Frustrated O(4) quantum rotors on the triangular lattice

Each site of the infinite triangular lattice has a unit vector n with 4 components, whose squared angular momentum L² has levels l(l + 2). A site has 6 neighbours.
H = ½ Σ L_i² + ½ Σ_⟨ij⟩ n_i·n_j.
Bound the ground-state energy per site, e.

Bounds are rounded outwards (lower ones down, upper ones up). Gaps come from the printed bounds.

Write the coupling as −(3/2)n·γn, where the matrix γ has −1/6 on bonds. Since (Σ n)² ≥ 0 on each triangle, −1 ≤ γ ≤ 1/2, and dropping L² gives e ≥ −3/4. Next give each bond the share |γ_ij| of its ends' kinetic energy. Its ground state is rotation invariant, and there it is |γ_ij| times the pendulum L² − 3 cos θ, with cos θ = −n_i·n_j, which is tridiagonal on the zonal harmonics C_l, since cos θ C_l = ((l + 2)C_(l+1) + l C_(l−1))/(2l + 2). Its off-diagonal entries are negative, so putting any positive numbers in place of the C_l bounds it by the least ratio of a row's value to its C_l. Successive ratios C_l/C_(l−1) = 0.221, 0.118, 0.0816, 1, 1, … give at least −0.663. The shares add up to ½ per site, so e ≥ −0.332.

Completing a square gives L_i² ≥ div F_i − F_i² for any tangent field F_i. For a matrix B = b(γ), let F_i be the part of (Bn)_i tangent to the sphere, and s = n_i·(Bn)_i. Then L_i² ≥ 3(B_ii − s) + s² − (Bn)_i², and s² − 3s ≥ −9/4. What is left of H is a quadratic form in unit vectors, which its extreme eigenvalue bounds, so
e ≥ (3/2) tr b − 9/8 − ½ max(b² + 3γ),
with the trace taken per site and the maximum over −1 ≤ γ ≤ 1/2. Closed walks give tr γ² = 6/6² = 1/6, tr γ³ = −12/6³ = −1/18, tr γ⁴ = 90/6⁴, tr γ⁵ = −360/6⁵ and tr γ⁶ = 2040/6⁶, while tr γ = 0.
b = 1.657 − 0.807γ has tr b = 1.657 and b² + 3γ = 2.745649 + 0.325602γ + 0.651249γ² ≤ 3.0713, so e ≥ −0.176.
b = 1.653 − 0.939γ − 0.249γ² has tr b = 1.6115 and b² + 3γ = 2.732409 − 0.104334γ + 0.058527γ² + 0.467622γ³ + 0.062001γ⁴ ≤ 2.7573, so e ≥ −0.087.
b = 1.635 − 0.924γ − 0.298γ² − 0.121γ³ has tr b ≈ 1.59206 and b² + 3γ = 2.673225 − 0.02148γ − 0.120684γ² + 0.155034γ³ + 0.312412γ⁴ + 0.072116γ⁵ + 0.014641γ⁶ ≤ 2.6742, so e ≥ −0.075.
The spherical model's b = √(2.62 − 3γ) has tr b ≥ 1.57737 by Gauss quadrature, so e ≥ −0.069.

From above, independent rotors with |ψ|² = exp(κ cos θ), about axes that sum to zero on each triangle, have ⟨cos θ⟩ = m(κ) = I₂(κ)/I₁(κ) and energy (3/8)κm − ¾m². No κ that was tried goes below 0. Let |ψ|² be the distribution of the directions of Gaussian vectors, each component with covariance R = (3/2 + 2.2 − 3γ)^(−1/2). Their correlation ρ ≤ −0.0601 across bonds gives ⟨n_i·n_j⟩ = (9π/32)ρ ₂F₁(½, ½; 3; ρ²) ≤ −0.0531. The kinetic energy is ⅛ of the Fisher information under rotations, which forgetting the lengths can't raise. So it is at most (3/2)(R_ii (R⁻¹)_ii − 1) ≤ 0.0370, and e ≤ 0.0370 − 3/2 × 0.0531 ≤ −0.042.

The table collects the lower bounds, by the degree of b. Gaps to −0.042 are relative to the best trial state's |e|, 0.042.
method | e ≥ | gap | seconds
single bonds | −0.332 | 690% | –
degree 1 | −0.176 | 319% | 0.004
degree 2 | −0.087 | 107% | 0.007
degree 3 | −0.075 | 79% | 0.01
degree 5 | −0.070 | 67% | 0.01
degree 8 | −0.069 | 64% | 0.03
square root | −0.069 | 64% | 0.07
So −0.069 ≤ e ≤ −0.042. Second-order perturbation theory gives −(3 × 1/4)/12 ≈ −0.063, which isn't excluded.

With N components, the coupling scaled as N(N − 1), and the better lower bound's gap relative to the size of the upper bound:
N | factor | e ≥ (bonds) | e ≥ (square root) | e ≤ | state | gap
2 | 1/6 | −0.0570 | −0.0160 | −0.0057 | Gaussian | 181%
3 | 1/2 | −0.1681 | −0.0381 | −0.0198 | Gaussian | 92%
5 | 5/3 | −0.550 | −0.109 | −0.074 | Gaussian | 47%
9 | 6 | −1.944 | −0.359 | −0.291 | Gaussian | 23%
16 | 20 | −6.444 | −1.141 | −1.017 | Gaussian | 12%
32 | 248/3 | −26.433 | −4.583 | −4.330 | Gaussian | 5.8%